Is there a complete gap above band 2 of a tetragonal lattice with space group P4₂cm?

An atom in the infinite continuum has H = −∇² + V with

V = (cos x + cos y) − 3 sin x sin y cos z + sin 2z.

The coordinates are the phases bᵢ·r of the cell's reciprocal basis, so ∇² = ∂x² + ∂y² + 0.75∂z², with energies in units of ħ²b₁²/2m. Reciprocal vectors G = (h, j, l) have integer entries, and |G|² = h² + j² + 0.75l². Bound Δ = min E₃(k) − max E₂(k), over the whole Brillouin zone of the primitive cell.

Bounds are rounded outwards (lower ones down, upper ones up), and squared distances are rounded up. Percentages and bounds on Δ come from the printed numbers, unless marked “before rounding” or “by slope”.

Term by term V ≥ −(1×2 + 3×1 + 1×1) = −6, and subdividing the cell proves V ≥ v = −3.86. Treated as separate oscillators (uncertified), the wells give no gap above band 2, to the digits shown.

well at (in units of π) | per primitive cell | V | curvatures κ | quanta √(2κ) | lowest level
(0.62, 1.38, 0.85) | 4 | −3.86 | 2.13, 3.05, 4.32 | 2.06, 2.47, 2.94 | −0.13

Symmetry and time reversal leave 1/16 of the zone, a polyhedron with corners Γ = (0, 0, 0), Z = (0, 0, 1/2), X = (1/2, 0, 0), R = (1/2, 0, 1/2), M = (1/2, 1/2, 0) and A = (1/2, 1/2, 1/2), where |k|² ≤ 11/16. Plane waves up to a cutoff give upper bounds. On the rest H(k) ≥ d(G) = (|G| − |k|max)² − 3.86. If every d exceeds −0.3, subtracting Σ V|G⟩⟨G|V/(d + 0.3) over them (Schur) gives a lower matrix, whose levels below −0.3 are lower bounds at every k. Where a coarse search puts the edges, the two matrices give:

G² up to | waves | least d | E₂ at M | E₃ at M
3 | 29 | (√4 − 0.829)² − 3.86 ≈ −2.5 | ≤ −0.494, no lower bound | ≤ −0.146, no lower bound
5.75 | 81 | (√6.75 − 0.829)² − 3.86 ≈ −0.7 | ≤ −0.689, no lower bound | ≤ −0.494, no lower bound
9.75 | 147 | (√10 − 0.829)² − 3.86 ≈ 1.6 | [−0.835, −0.784] | [−0.615, −0.549]
14.75 | 277 | (√15.75 − 0.829)² − 3.86 ≈ 6.0 | [−0.8000, −0.7973] | [−0.5672, −0.5646]
20 | 455 | (√20.75 − 0.829)² − 3.86 ≈ 10.0 | [−0.79872, −0.79859] | [−0.56596, −0.56578]

With 455 waves, the symmetry points and corners show that Δ ≤ −0.565 + 0.799 = 0.234:

k | levels for V = 0 | lower bands, roughly | E₂ | E₃
Γ | 0, 3/4 (×2) | −1.17 | [−0.852, −0.851] | [−0.446, −0.445]
Z | 3/16 (×2), 19/16 (×8) | −1.04 | [−1.039, −1.038] | [−0.443, −0.442]
X | 1/4 (×2), 1 (×4) | −1.13 | [−0.824, −0.823] | [−0.557, −0.556]
R | 7/16 (×4) | −1.01 | [−1.008, −1.006] | [−0.516, −0.515]
M | 1/2 (×4) | −1.10 | [−0.799, −0.798] | [−0.566, −0.565]
A | 11/16 (×8) | −0.98 | [−0.977, −0.976] | [−0.560, −0.558]

In between, use that H(k) − |k|² is affine in k. Cut the domain into eight cells and freeze the two lowest states of each centre. Their top Ritz value is at least E₂ and convex in k, so the corners prove E₂ ≤ −0.671:

corners (worst 6 cells) | top Ritz value there
(1/4, 1/4, 1/4), X, M, A | −0.837, −0.671, −0.694, −0.830
Γ, Z, R, (1/4, 1/4, 1/4) | −0.690, −0.980, −0.876, −0.853
Γ, X, R, (1/4, 1/4, 1/4) | −0.700, −0.719, −0.861, −0.851
(1/4, 1/4, 0), X, M, (1/4, 1/4, 1/4) | −0.800, −0.742, −0.702, −0.813
(1/4, 1/4, 1/4), X, R, (1/2, 1/4, 1/4) | −0.834, −0.713, −0.933, −0.856
Γ, X, (1/4, 1/4, 0), (1/4, 1/4, 1/4) | −0.777, −0.734, −0.804, −0.817

For E₃, cut the domain afresh, and in each cell add to the lower matrix a large multiple of the projector on the centre's two lowest states. That has rank two, so the least eigenvalue μ is still at most E₃. For any point c, μ − |k − c|² is concave in k, so its least value at the corners bounds the whole cell. With rounded entries this gives E₃ ≥ −0.710:

corners (worst 6 cells) | μ there | c | squared distance to c | least difference
(1/4, 1/4, 1/4), X, R, A | −0.542, −0.567, −0.538, −0.625 | (0.5, 0.28, 0.28) | 0.065, 0.138, 0.115, 0.085 | −0.710
(1/4, 1/4, 1/4), X, M, A | −0.545, −0.580, −0.601, −0.595 | (0.5, 0.27, 0.24) | 0.063, 0.117, 0.097, 0.104 | −0.699
(1/4, 1/4, 0), X, M, (1/4, 1/4, 1/4) | −0.524, −0.588, −0.634, −0.520 | (0.5, 0.3, 0) | 0.065, 0.090, 0.040, 0.112 | −0.678
(1/4, 1/4, 1/4), (1/4, 1/4, 1/2), R, A | −0.521, −0.516, −0.569, −0.628 | (0.5, 0.31, 0.5) | 0.113, 0.067, 0.097, 0.037 | −0.666
Γ, Z, R, (1/4, 1/4, 1/4) | −0.467, −0.463, −0.588, −0.531 | (0.32, 0, 0.32) | 0.180, 0.127, 0.057, 0.072 | −0.647
Γ, X, R, (1/4, 1/4, 1/4) | −0.500, −0.589, −0.552, −0.532 | (0.34, 0, 0.2) | 0.146, 0.056, 0.094, 0.073 | −0.646

Conversely, E₂ ≥ −0.79872 at M and E₃ ≤ −0.56578 there too, so Δ ≤ 0.23294. The slack is the distance to that, as a share of its size. Now bisect the worst cell repeatedly, each half keeping its parent's bound if that is better. Here the corner values and distances aren't rounded. For comparison, the last column uses only that √(E + 3.86) has slope at most 1 in k, with at least as many cells.

cells | max E₂ ≤ | min E₃ ≥ | Δ ≥ | slack | time | Δ ≥, by slope
3 + 3 | −0.608 | −0.787 | −0.179 | 177% | 2.1 s | −3.012
8 + 8 | −0.671 | −0.707 | −0.036 | 115% | 6.9 s | −2.219
40 + 40 | −0.776 | −0.597 | 0.179 | 23% | 37 s | −1.188
200 + 200 | −0.7985 | −0.5680 | 0.2305 | 1.0% | 180 s | −0.531
200 + 800 | −0.79852 | −0.56596 | 0.23256 | 0.16% | 640 s | −0.204

So 0.23256 ≤ Δ ≤ 0.23294, and the gap is complete. Before rounding, the cutoff's uncertainty in the two levels behind the upper bound makes up 80% of this interval. Discarding the cells whose bounds rule them out puts the maximum within 0.11 of M, up to symmetry.

The same proof at other depths gives:

V scaled by | max E₂ | min E₃ | Δ
0.25 | [0.596, 0.598] | [0.368, 0.372] | [−0.230, −0.224]
0.5 | [0.254, 0.256] | [0.172, 0.175] | [−0.084, −0.079]
0.75 | [−0.243, −0.242] | [−0.131, −0.130] | [0.111, 0.113]
1 | [−0.79872, −0.79852] | [−0.56596, −0.56578] | [0.23256, 0.23294]

The gap opens between 0.5 and 0.75 times this depth.